Two-sided bounds on the ionization energies of β-alanine

β-Alanine, C₃H₇NO₂, has the SMILES NCCC(=O)O, whose order numbers its heavy atoms. The conformer taken has these (x, y, z) in Å: N1 (0.10, 0.14, 2.19), C2 (0.04, −0.53, 0.89), C3 (0.03, 0.51, −0.22), C4 (0.06, −0.10, −1.60), O5 (0.09, −1.29, −1.86), O6 (0.04, 0.85, −2.57), H on N1 (−0.79, 0.60, 2.38), H on N1 (0.21, −0.55, 2.93), H on C2 (−0.82, −1.21, 0.76), H on C2 (0.94, −1.15, 0.79), H on C3 (0.89, 1.18, −0.12), H on C3 (−0.85, 1.16, −0.15), H on O6 (0.06, 0.37, −3.42). Ĥ is the Coulomb Hamiltonian of 8 electrons (40 more are frozen) in 8 orbitals: 21a² 22a² 23a² 24a² of Hartree–Fock (RHF) in cc-pVDZ, and the span of their 4 most occupied MP2 natural virtuals. Its rounded integrals define a finite-basis problem, not the continuum one. Energies are in eV, with totals counted from E(RHF) = −321.897 Eh. The Fock levels are 21a −13.56 (44% on H), 22a −12.92 (57% on O5), 23a −12.19 (70% on O5), 24a −10.80 (76% on N1), 25a 10.83 (59% on C4), 26a 17.37 (48% on H), 27a 23.68 and 28a 26.24. Percentages are uncertified weights of orbitals on atoms (all H together) and, below, of vectors in excitations i → a of the RHF determinant (only the largest are listed).

ψ is the lowest of 1764 ¹A states (in C₁). Bound the vertical ionization energies I₁ ≤ I₂ ≤ …, counted within each symmetry, to ²A states of C₃H₇NO₂⁺ in the same orbitals, with trial spaces of up to n + 1 holes and n particles (1h, 2h1p, …) and sharp floors under higher levels. Bounds are rounded outwards. Widths are taken from the printed bounds; other table entries, intermediate steps and diagnostics use unrounded values.

As exceptions, the intervals for I + ε and comparisons between bounds come from the printed numbers. In the tables, the Ritz value θ₁ is an upper bound, and so is rounded up.

A converged Temple bound fixes ψ's energy at −1.3338. Counted from there, Ritz values θ_j are upper bounds on I_j. Let W be the Gram matrix of their residuals, with W₁₁ = σ₁². Let β_m be level m + 1, rounded down after an untimed diagonalization and proved by a Cholesky factorization, so that I_(m+1) ≥ β_m. If θ_m < β_m, the eigenvalues of the m×m matrix θ_j δ_jk − W_jk/√((β_m − θ_j)(β_m − θ_k)) are lower bounds on I₁ to I_m (Lehmann; Temple for m = 1).

²A has 2352 states, beginning with 95% 24a hole, 94% 23a hole, 96% 22a hole and 97% 21a hole, and β₁ = 11.48, β₂ = 12.87 and β₃ = 13.60. The bare 24a hole has θ = 10.804 + 1.334, and 23% of its variance is from 2h1p terms; its largest part is 34% 22a 23a 24a → 25a 27a. At 3h2p, θ₁ = 10.456, θ₂ = 11.549, W₁₁ = 3.989, W₂₂ = 4.146 and |W₁₂| = 0.01589. Temple gives I₁ ≥ 10.456 − 3.989/(11.48 − 10.456) > 6.55. For m = 2 the diagonal is 10.456 − 3.989/2.414 = 8.80 and 11.549 − 4.146/1.321 = 8.41, and the coupling 0.01589/√(2.414×1.321) = 0.00890, so I₁ ≥ 8.40 and I₂ ≥ 8.80.
space | size | ms | θ₁ | σ₁ | I₁ ≥ (m = 1) | I₁ ≥ (m = 2) | I₁ ≥ (m = 3) | I₂ without β₁ | I₃ without β₂
1h | 4 | 16 | 12.14 | 8.45 | – | – | – | ≤ 13.53 | ≤ 14.26
2h1p | 68 | 17 | 11.53 | 7.32 | – | −37.82 | −429 | [−15.95, 12.20] | [−8.40, 13.53]
3h2p | 412 | 28 | 10.46 | 2.00 | 6.55 | 8.40 | 9.18 | [9.23, 11.55] | [9.52, 12.91]
4h3p | 1176 | 250 | 10.42 | 1.15 | 9.16 | 9.87 | 9.99 | [11.21, 11.50] | [12.18, 12.88]
5h4p | 1940 | 1100 | 10.405 | 0.235 | 10.352 | 10.381 | 10.386 | [11.462, 11.487] | [12.838, 12.873]
6h5p | 2284 | 2300 | 10.4037 | 0.0689 | 10.3992 | 10.4017 | 10.4021 | [11.4855, 11.4864] | [12.8708, 12.8727]
At 3h2p, m = 3 is 3.1 times as tight as Temple.

The best bounds, including those from β, compare with Koopmans' theorem (ε is the Fock level, as rounded) as follows, for the distinct tabulated levels enclosed to within 2 eV:
state | largest part | I | width/I | Koopmans' −ε | I + ε
1 ²A | 95% 24a hole | [10.4021, 10.4037] | 0.015% | 10.80 | [−0.3979, −0.3963]
2 ²A | 94% 23a hole | [11.4855, 11.4864] | 0.0078% | 12.19 | [−0.7045, −0.7036]
3 ²A | 96% 22a hole | [12.8708, 12.8727] | 0.015% | 12.92 | [−0.0492, −0.0473]